Gap of a frustration-free condensate with 3 modes

N bosons with annihilators a, b, c have the Hamiltonian H/N, where H = B₁†B₁ + B₂†B₂ + B₃†B₃ + B₄†B₄ and
B₁ = a² − b²
B₂ = a² − bc
B₃ = ab − ac
B₄ = ac − c²
Bound the least nonzero level Δ as N → ∞.

All bounds are rounded outwards (lower ones down, upper ones up). The percentage width comes from the printed bounds.

H is a sum of positive terms hᵢⱼ, one for each pair of particles. On monomials in the creation operators it acts by differentiation, and is an integer matrix. Two particles: H = [[4,−2,−1], [−2,2,0], [−2,0,1]] on a²,b²,bc; H = [[1,−1,0], [−1,2,−2], [0,−1,2]] on ab,ac,c². So a pair term has norm at most 5.562.

Upper bounds. A condensate φ on which every B vanishes has zero energy. Move one boson to an eigenvector of the weighted sum of ∇B∇Bᵀ/|φ|². That state is an eigenstate of H/N up to an error of order 1/√N, so each nonzero eigenvalue x is at least Δ. For example, by amplitudes a:b:c,
1:1:1 has [[3,−2,−1], [−2,2,0], [−1,0,1]], x(x² − 6x + 6) = 0, so Δ ≤ 3 − √3 ≤ 1.26795.

Lower bounds. H² sums products of pair terms that coincide (≥ 0), share one particle (T) or are disjoint (R ≥ 0). If T + tR ≥ κH for n particles and some fixed t, averaging over the n-subsets of N particles gives T + tR(n − 3)/(N − 3) ≥ κH(N − 2)/(n − 2). For large N the left side is at most H², so Δ ≥ κ/(n − 2). For n = 3, κ is the least generalized eigenvalue away from the zero mode. On the class of connected states on which H acts:
a³,a²b,a²c,ab²,abc,ac²,b³,b²c,bc²,c³: H = [[12,0,0,−2,−1,0,0,0,0,0], [0,6,−2,0,0,0,−6,−2,0,0], [0,−2,8,0,0,−2,0,−2,−2,0], [−6,0,0,4,−1,0,0,0,0,0], [−6,0,0,−2,4,−2,0,0,−2,0], [0,0,−2,0,−1,6,0,0,0,−6], [0,−2,0,0,0,0,6,0,0,0], [0,−2,−2,0,0,0,0,4,0,0], [0,0,−2,0,−1,0,0,0,4,0], [0,0,0,0,0,−2,0,0,0,6]], T = [[96,0,0,−18,−9,2,0,0,2,0], [0,30,−18,0,0,2,−36,−6,4,0], [0,−18,44,0,4,−20,12,−8,−14,12], [−54,0,0,18,−1,2,0,0,0,0], [−54,0,8,−2,16,−14,0,0,−8,6], [6,2,−20,2,−7,34,0,4,6,−48], [0,−12,4,0,0,0,24,0,0,0], [0,−6,−8,0,0,4,0,10,0,0], [6,4,−14,0,−4,6,0,0,10,0], [0,0,4,0,1,−16,0,0,0,30]], 36κ⁹ − 1131κ⁸ + 14418κ⁷ − 95485κ⁶ + 345901κ⁵ − 635608κ⁴ + 342194κ³ + 567244κ² − 778792κ + 209512 = 0, κ = −1.028
That proves nothing.

Lower bounds on Δ as n grows. Knabe's version uses only the n-particle gap ε and the pair term's norm, and the other columns are κ/(n − 2):
n | largest matrix | gap ε of H ≥ | Knabe (ε − 5.562)/(n − 2) | t = 0 | t = 1 | t = 100 | seconds
3 | 10 | 0.8428 | none | fails (≈ −1.0) | fails (≈ −1.0) | fails (≈ −1.0) | 0.01
4 | 15 | 1.991 | none | fails (≈ −0.45) | 0.0719 | 1.255 | 0.02
5 | 21 | 3.487 | none | fails (≈ −0.031) | 0.573 | 1.2659 | 0.02
7 | 36 | 7.556 | 0.3988 | 0.287 | 1.182 | 1.26698 | 0.03
10 | 66 | 11.36 | 0.724 | 0.463 | 1.237 | 1.26739 | 0.03
15 | 136 | 17.7 | 0.933 | 0.577 | 1.250 | 1.26762 | 0.1
25 | 351 | 30.38 | 1.07 | 0.658 | 1.2581 | 1.26776 | 0.6

So 1.26776 ≤ Δ ≤ 1.26795, a width of 0.015% of the upper bound. A worst state (uncertified) at n = 25, t = 100 has mean composition 32:33:35%, against 33:33:33% (100% in all before rounding) for the best condensate above.